How strongly is ¹⁴N–⁴He bound?

Let ρ = r/(3.4 Å) > 0 be the scaled separation in ¹⁴N–⁴He, and u = 1/ρ. At rotational quantum number J, in cm⁻¹,

H = −B d²/dρ² + BJ(J + 1)u² + V, B = 0.4684, V = −8.7u⁶ − 48.7u⁸ + 44.5u¹⁰.

B belongs to the reduced mass 3.113 daltons. V was fitted to counterpoise-corrected CCSD(T) energies in a diffuse triple-zeta basis from 3.0 to 6.9 Å (rms error 0.7% of the depth), so its coefficients are not the true long-range constants. The rounded numbers define H, whose continuum starts at 0.

Bound the lowest energy E at J = 0, and find the highest J at which H has a negative eigenvalue. All claims are about this model, not about experiment.

Bounds, including the tabulated min U and any figure marked "at least" or "at most", are rounded outwards (lower ones down, upper ones up). The percentages below come from the printed numbers.

V is lowest at u = 0.9968 (r = 3.411 Å), so E ≥ −12.91. The harmonic quantum there is 29.96. For any W(u), H = B(−d/dρ + W)(d/dρ + W) + U at J = 0, with U = V − 0.4684(W² + u² dW/du), so E ≥ min U. The wall 44.5u¹⁰ keeps U bounded below only if W has degree at most 5, with a top coefficient of at most 9.75 in size. With a constant and one power, the bounds and their slack (the distance to the best upper bound below, −2.52006) are:

W | min U | slack/zero-point energy (10.4)
4.7 − 5u | −10.7 | 79%
4.2 − 5u² | −8.6 | 58%
3.76 − 5.4u³ | −6.7 | 40%
3.26 − 5.5u⁴ | −5.1 | 25%
2.77 − 5.7u⁵ | −3.7 | 11%

The best of these has U ≈ −3.594 + 14.791u⁵ + 4.649u⁶ − 48.700u⁸ + 29.282u¹⁰, with minima −3.59 at u = 0 and −3.61 at u = 0.98. Each row below adds the power for which the search found the highest bound (the time is for its last solution alone):

added | W | min U | slack | time
u³ | 1.906 + 3.573u³ − 8.912u⁵ | −2.582 | 0.60% | 300 ms
u² | 2.3301 − 2.7u² + 6.614u³ − 9.695u⁵ | −2.544 | 0.23% | 300 ms
u | 2.3233 + 0.258u − 3.255u² + 6.939u³ − 9.71u⁵ | −2.541 | 0.20% | 100 ms
u⁴ | 1.400154 + 6.819943u − 19.711543u² + 25.72329u³ − 9.768424u⁴ − 7.919462u⁵ | −2.52025 | 0.0018% | 200 ms

From above, ρ^25 exp(−20.2ρ) has ⟨uⁿ⟩ = 40.4ⁿ(50 − n)!/50!. Its kinetic energy is 3.901 and ⟨V⟩ = −3.306 − 15.966 + 13.828, so E ≤ −1.54. With the same exponential, Ritz's method gives −2.34 with ρ^24 to ρ^27, −2.500 with ρ^22 to ρ^31, −2.52003 with ρ^15 to ρ^44 and −2.52006 with ρ^11 to ρ^70. The dissociation energy of ¹⁴N–⁴He thus lies in [2.52006, 2.52025] cm⁻¹, at least 19.5% of the well's depth. The harmonic level, min V plus half the quantum or 2.07, is too high by at least 4.5.

Rotation unbinds the pair once 0.4684J(J + 1) + U/u² ≥ 0 everywhere. With W = 0, V/u² ≥ −13.41, which rules out J ≥ 5. With W = 2.85u − 6.2u⁵,

U/u² ≈ −5.140 + 22.374u⁴ − 48.700u⁶ + 26.495u⁸ ≥ −5.144,

and 0.4684·3·4 = 5.6208 rules out J ≥ 3. At J = 2, 60 powers of ρ give an energy of at most −0.748. So the last bound rotational level of ¹⁴N–⁴He has J = 2.

Gaps and ratios use the printed bounds unless stated. Intermediate decimals and uncertified values are each rounded from full precision. The final lower bound is that of the W with 6 adjustable terms.